Grand potential of free fermions on a two-dimensional net with coordination 2, 3 and 8 at T = 1

The infinite net has sites A, B, C and D in each cell (r₁,r₂). The bonds are A–C, A–C(1,0), A–C(0,−1), B–C, B–C(−1,0), C–D, C–D(1,0), C–D(0,−1) and their translates, where a bare letter means cell 0. Spinless fermions hop with the one-particle matrix h, whose elements are −1 on every bond, with site energies −1 on A, B, D and 1 on C measured from the chemical potential. With Boltzmann's constant 1, bound W = −1/4 − T ln 2 − Ω, where Ω is the grand potential per site.

Bounds are rounded outwards (lower ones down, upper ones up), and the gaps between them come from the printed numbers.

Over h's eigenvalues ε, Ω = ⟨ε⟩/2 − T⟨ln 2cosh(ε/2T)⟩. So W is the mean of g(x) = ln cosh((1/2)√x) over the spectrum of x = h². As a sum of T ln(1 + x/ν²) over Matsubara frequencies ν, g has derivatives of alternating sign. The absolute entries of h map the site weights (3, 2, 5, 3) to (18, 12, 27, 18), at most 6 times as much, so x ≤ 36. The site energies anticommute with the hopping, so x ≥ 1.

Summing the squares in a row of hᵏ gives the diagonal of h²ᵏ.
At A and D, h²: 4×1² = 4; h⁴: 4² + 4×2² + 13×1² = 45; h⁶: 2×14² + 13² + 2×5² + 2×4² + 2×3² + 8×2² + 13×1² = 706; h⁸: 45² + 3×34² + 30² + 2×23² + 4×21² + 2×20² + 2×19² + 3×18² + 2×8² + 2×7² + 4×6² + 6×5² + 3×4² + 6×3² + 12×2² = 12379.
At B, h²: 3×1² = 3; h⁴: 3² + 2×2² + 10×1² = 27; h⁶: 2×12² + 2×4² + 3×3² + 6×2² + 10×1² = 381; h⁸: 2×30² + 27² + 4×19² + 4×18² + 2×16² + 8×6² + 4×5² + 2×4² + 6×3² + 12×2² = 6303.
At C, h²: 9×1² = 9; h⁴: 9² + 2×3² + 4×2² = 115; h⁶: 4×14² + 2×13² + 2×12² + 9² + 4×5² + 4×4² + 8×3² + 16×2² = 1791; h⁸: 115² + 2×62² + 4×48² + 4×12² + 2×9² + 2×8² + 4×4² = 31059.

For k = 0, 1, …, the moments mₖ = ⟨xᵏ⟩ begin 1, 5, 58, 896, 15530, 286790, 5513551, 108974633. The means of (36 − x)xᵏ begin 31, 122, 1192, 16726, 272290, 4810889. Those of (x − 1)xᵏ begin 4, 53, 838, 14634, 271260, 5226761, and with both factors 91, 1070, 15534, 255564.

A Gauss, Radau or Lobatto rule replaces the spectrum by a few weighted nodes with the same moments up to order K, fixing none, one or both ends of x's range as nodes. The others are the roots of a polynomial that is orthogonal under the weight which vanishes at those ends. The rule integrates a Hermite interpolant of g, whose remainder has one sign, so rules with a node at 1 give lower bounds and the others upper bounds.
K = 1: Lobatto gives (31/35) g(1) + (4/35) g(36) ≈ 0.106 + 0.264, so W ≥ 0.370.
   Gauss gives g(5), so W ≤ 0.527.
K = 2: Radau gives (33/49) g(1) + (16/49) g(53/4) ≈ 0.081 + 0.376, so W ≥ 0.457.
   Radau gives (961/994) g(122/31) + (33/994) g(36) ≈ 0.4134 + 0.0767, so W ≤ 0.491.
K = 3: Lobatto gives 0.64404 g(1) + 0.34893 g(1070/91) + 0.0070328 g(36) ≈ 0.0774 + 0.3675 + 0.0162, so W ≥ 0.4611.
   Gauss, from the roots of 11x² − 202x + 372, gives 0.79427 g(2.0764) + 0.20573 g(16.287) ≈ 0.19045 + 0.27614, so W ≤ 0.4666.
K = 4: Radau, from the roots of 543x² − 14122x + 73358, gives 0.5728 g(1) + 0.3103 g(7.173) + 0.1169 g(18.83) ≈ 0.06880 + 0.22106 + 0.17412, so W ≥ 0.4639.
   Radau, from the roots of 11034x² − 186541x + 309854, gives 0.7656 g(1.867) + 0.2322 g(15.04) + 0.002169 g(36) ≈ 0.1663 + 0.2941 + 0.0050, so W ≤ 0.4654.
K = 5: Lobatto, from the roots of 134347x² − 3317472x + 16074162, gives 0.56232 g(1) + 0.30387 g(6.6201) + 0.133385 g(18.0732) + 0.00042536 g(36) ≈ 0.06754 + 0.20264 + 0.19296 + 0.00098, so W ≥ 0.46412.
   Gauss, from the roots of 17121x³ − 526413x² + 3933916x − 4478042, gives 0.666860 g(1.38262) + 0.245719 g(9.54498) + 0.0874214 g(19.8190) ≈ 0.109166 + 0.220194 + 0.135011, so W ≤ 0.46438.

Gaps are relative to the last row's midpoint, W ≈ 0.464, and K = 9 is skipped.
K | W ≥ | W ≤ | gap/W
6 | 0.464251 | 0.464318 | 0.014%
7 | 0.464257 | 0.464271 | 0.0030%
8 | 0.4642642 | 0.4642677 | 0.00075%
10 | 0.46426487 | 0.46426507 | 4.3×10⁻⁵%
These rules and 20 exact moments took 0.1 s. The high-temperature series begins 5/8 − 29/96 + 14/45 − 26401/64512 ≈ 0.2248, with growing terms from the second on. At K = 8, knowing only x ≤ 72 gives W ≤ 0.4642689, and having no ceiling W ≤ 0.4642703, which multiply the gap by 1.3 and 1.7. A floor of 0 in place of 1 gives W ≥ 0.4642619, which multiplies it by 1.7.

Now reverse the hopping's sign on the bond A–C and its translates.
At A, h²: 4×1² = 4; h⁴: 4² + 2² + 13×1² = 33; h⁶: 11² + 10² + 8² + 4² + 4×2² + 17×1² = 334.
At B, h²: 3×1² = 3; h⁴: 3² + 2² + 10×1² = 23; h⁶: 2×10² + 3² + 5×2² + 12×1² = 241.
At C, h²: 9×1² = 9; h⁴: 9² + 2×2² + 2×1² = 91; h⁶: 12² + 2×11² + 4×10² + 9² + 8² + 3² + 12×2² + 11×1² = 999.
At D, h²: 4×1² = 4; h⁴: 4² + 2×2² + 13×1² = 37; h⁶: 12² + 11² + 10² + 4² + 3² + 5×2² + 16×1² = 426.
The moments become 1, 5, 46, 500, 5810, 70430, …, first differing at m₂. With the same K for both models, it takes K = 3 to prove that this lowers Ω, by W ≥ 0.4790 against the old bound, W ≤ 0.4666.